Ground-state energy of a 1:1:1 mixture of parallel dipoles with Z = 1, 8 and 12 in 2 dimensions

Classical parallel dipoles of the species P, Q and R, with moments Z = 1, 8 and 12, fill a plane in the proportions 1:1:1. The pair energy is Z_i Z_j/r³. The dipoles are normal to the plane, and there is one per unit area on average. Bound E₀, the infimum of the energy per formula unit PQR over all periodic arrangements, with any cell.

Bounds are rounded outwards (lower ones down, upper ones up). Gaps and other differences come from the printed bounds.

Write 1/r³ = (2/√π) ∫ √τ exp(−τr²) dτ. Each Gaussian is nonnegative and so is its transform, so it contributes at least the larger of 0 and ½[147π/τ − 209], from the mean density and ΣZ² = 209. They cross at τ = (147/209)π. Integrating gives Onsager's smearing bound, E₀ ≥ (4π/3) × 209 × (147/209)^(3/2) ≥ 516.4.

A crystal with the energy ε per particle at density 1 has ερ^(3/2) at density ρ. Coexisting crystals at equal pressure then have the mean energy ⟨ε^(2/5)⟩^(5/2), so the table gives ε^(2/5). It has the pure crystals and the best compounds tried (overall or for this composition), whose free parameters are tuned within a range.
formula | structure type | if unmixed | change | value, at most
P | triangular | – | – | 1.816362
Q | triangular | – | – | 9.586815
R | triangular | – | – | 13.260117
PR | checkerboard | 7.538240 | −0.10 | 7.436683
PQR | three-sublattice | 8.221098 | 0.079 | 8.299718
P₂Q | double rows (b/a = 2.44) | 4.406513 | −0.078 | 4.328155
P₂Q | centred honeycomb | 4.406513 | −0.069 | 4.337037
P₂R | double rows (b/a = 2.23) | 5.630947 | −0.12 | 5.514636
P₂R | centred honeycomb | 5.630947 | −0.11 | 5.519300
P₄Q | squares in squares | 3.370453 | −0.067 | 3.303016
P₄R | squares in squares | 4.105113 | −0.11 | 3.996831
P₆R | triangles in triangles | 3.451184 | −0.092 | 3.359362
The lowest combination with the right composition is Q + PR, with E ≤ 569.466. Here PR is p4mm with a = 1.351, P at (0, 0), R at (1/2, 1/2).

More generally, replace each pair energy by a smooth h_ij(r) that is no larger. If the matrix of Fourier transforms ĥ_ij(k) is positive semidefinite, the sum of h over all pairs and self-pairs is a sum of squares over k, so keeping k = 0 alone gives E₀ ≥ [Σ n_i n_j ĥ_ij(0)/3 − Σ n_i h_ii(0)]/2, where n = 1, 1, 1. A semidefinite program takes h_ij as a Gaussian-smoothed pair energy plus a polynomial in r² times a Gaussian, and interval arithmetic verifies it. Its dual is the relaxed optimum, a set of neighbour shells (uncertified, and counted only above 0.02 neighbours) that no crystal need have. The table has the nearest shell of the pairs with R. Gaps are relative to the size of the upper bound.
method | R around P | R around Q | R around R | lower bound | gap | seconds (per Gaussian width)
Gaussians | – | – | – | 516.4 | 9.3% | –
degree 3 | 2.46 at 0.94 | 5.37 at 1.30 | 0.53 at 1.43 | 566.79 | 0.47% | 1.6
degree 7 | 3.11 at 0.94 | 2.95 at 1.27 | 2.07 at 1.38 | 568.941 | 0.092% | 2.0
degree 15 | 3.35 at 0.94 | 2.45 at 1.27 | 2.32 at 1.37 | 569.104 | 0.064% | 3.1
degree 25 | 3.36 at 0.94 | 2.42 at 1.27 | 2.34 at 1.37 | 569.108 | 0.063% | 7.4
So 569.108 ≤ E₀ ≤ 569.466. For comparison, Q has 6 Q around Q at 1.17; PR has 4 P around P at 1.35, 4 R around P at 0.96 and 4 R around R at 1.35.

Do the species mix? For one species with Z = 1 at density 1, the same method proves an energy ε of at least 4.4463725 per particle. By scaling, a fully separated state, whatever its crystals, has E ≥ 3[Σ n (Z²ε)^(2/5)/3]^(5/2) ≥ 581.360, and the pure crystals above give E ≤ 581.361. The combination above is lower, so mixing saves between 11.894 and 12.253 per formula unit.